A ground-state bootstrap for a spin-½ chain of period two with XXX, ZZZ, XX and X terms

Each cell n ∈ ℤ has two spins ½, with Pauli matrices (Xₙ, Yₙ, Zₙ) and (X′ₙ, Y′ₙ, Z′ₙ), and

H = Σₙ [−X′ₙXₙ₊₁X′ₙ₊₁ − 1.5 Z′ₙZₙ₊₁Z′ₙ₊₁ − 0.25 XₙX′ₙ + 0.5 X′ₙ].

Without a trial state, bound ⟨Z′ₙZₙ₊₁Z′ₙ₊₁⟩ and the energy per cell, e, in every translation-invariant ground state.

Bounds are rounded outwards (lower ones down, upper ones up). Widths and percentages come from the printed bounds.

A ground state is stationary and no local operator A can lower its energy, so ⟨[H, A]⟩ = 0 and ⟨A†[H, A]⟩ ≥ 0. For example,

[H, Xₙ] = 2i(−1.5Z′ₙ₋₁YₙZ′ₙ),
[H, Zₙ] = 2i(0.25YₙX′ₙ + X′ₙ₋₁YₙX′ₙ),
[H, X′ₙ] = 2i(−1.5Z′ₙ₋₁ZₙY′ₙ − 1.5Y′ₙZₙ₊₁Z′ₙ₊₁),
[H, Z′ₙ] = 2i(−0.5Y′ₙ + 0.25XₙY′ₙ + X′ₙ₋₁XₙY′ₙ + Y′ₙXₙ₊₁X′ₙ₊₁).

A semidefinite program over locally translation-invariant density matrices on five spins (ordered 1, 1′, 2, …) gives only ⟨Z′ₙZₙ₊₁Z′ₙ₊₁⟩ ≥ −1. Each line adds one equation, or the real part of one inequality, rescaled and with its strings translated to the origin. It was picked for its gain and brevity, from up to 12 violated ones tried at that step. Its value at the previous optimum and the program's new bound follow. Any last steps that gained almost nothing are left out.
- A = X′₁: ⟨Z′₁Z₂Z′₂⟩ ≥ 0 (was −1.00), and now ⟨Z′ₙZₙ₊₁Z′ₙ₊₁⟩ ≥ −0.001.

Starting afresh from e ≤ 2.229:
- A = 2Y′₁ − 2iZ′₁ + iX₁Z′₁: ⟨16X₁ − 38X′₁ + 49X₁X′₁ + 32X′₁X₂ − 16X′₁X′₂ + 72X′₁X₂X′₂ + 24Z′₁Y₂Y′₂ + 54Z′₁Z₂Z′₂ − 16X₁X₂X′₂ − 16X₁X′₁X₂X′₂⟩ ≥ 20 (was −245.01), and now e ≤ 0.911.
- A = 2X₁ + 2X′₁ + X₁X′₁: ⟨8Z′₁Y₂Y′₂ − 13Z′₁Z₂Z′₂ − 4X₁Z′₁Z₂Z′₂⟩ ≤ 0 (was 15.67), and now e ≤ 0.452.
- A = Y₁ − iZ₁ − Y₁X′₁: ⟨2X₁ + 6X′₁ − 3X₁X′₁ + 8X′₁X₂ − 8X′₁X′₂ − 12X′₁X₂X′₂ − 12Z′₁Z₂Z′₂⟩ ≤ −2 (was 14.92), and now e ≤ 0.164.
No short condition was found that clearly improves ⟨Z′ₙZₙ₊₁Z′ₙ₊₁⟩ ≤ 1.

The state may be averaged over complex conjugation and over the Pauli strings that commute with H, which settles many equations. With the remaining ones that fit the window (for single strings A within it), and the inequalities of all A on k adjacent spins, the bounds are as follows. Widths are those of e, relative to the estimate |e| ≈ 1.66669 from the trial state below.

spins | k | equations | ⟨Z′ₙZₙ₊₁Z′ₙ₊₁⟩ | e | width / |e| | time
4 | 1 | 0 | −0.001 to 1 | −1.865 to 0.151 | 121% | 0.08 s
5 | 2 | 0 | −0.001 to 0.998 | −1.865 to −0.295 | 94% | 0.08 s
6 | 3 | 8 | 0.519 to 0.934 | −1.834 to −1.469 | 22% | 0.6 s
7 | 4 | 16 | 0.538 to 0.931 | −1.834 to −1.485 | 21% | 5 s

A matrix-product state of bond dimension 32 has ⟨Z′ₙZₙ₊₁Z′ₙ₊₁⟩ = 0.8949 and proves e ≤ −1.66669. On seven spins:

conditions | ⟨Z′ₙZₙ₊₁Z′ₙ₊₁⟩
equations only | −0.968 to 0.985
equations, k = 1 | −0.001 to 0.985
equations, k = 2 | −0.001 to 0.984
equations, k = 3 | 0.522 to 0.932
equations, k = 4 | 0.538 to 0.931
e ≤ −1.66669 only | 0.420 to 0.985
equations, k = 4, e ≤ −1.66669 | 0.564 to 0.931

The interval from commutators, of width 0.393, is 1.4 times narrower than the one from the trial energy, of width 0.565. On seven spins positivity alone gives e ≥ −1.834, and commutators add nothing to these digits. Without a trial state, the best bounds are 0.538 ≤ ⟨Z′ₙZₙ₊₁Z′ₙ₊₁⟩ ≤ 0.931 and −1.834 ≤ e ≤ −1.485. They come from the first table's row for seven spins. The programs' certificates are not printed.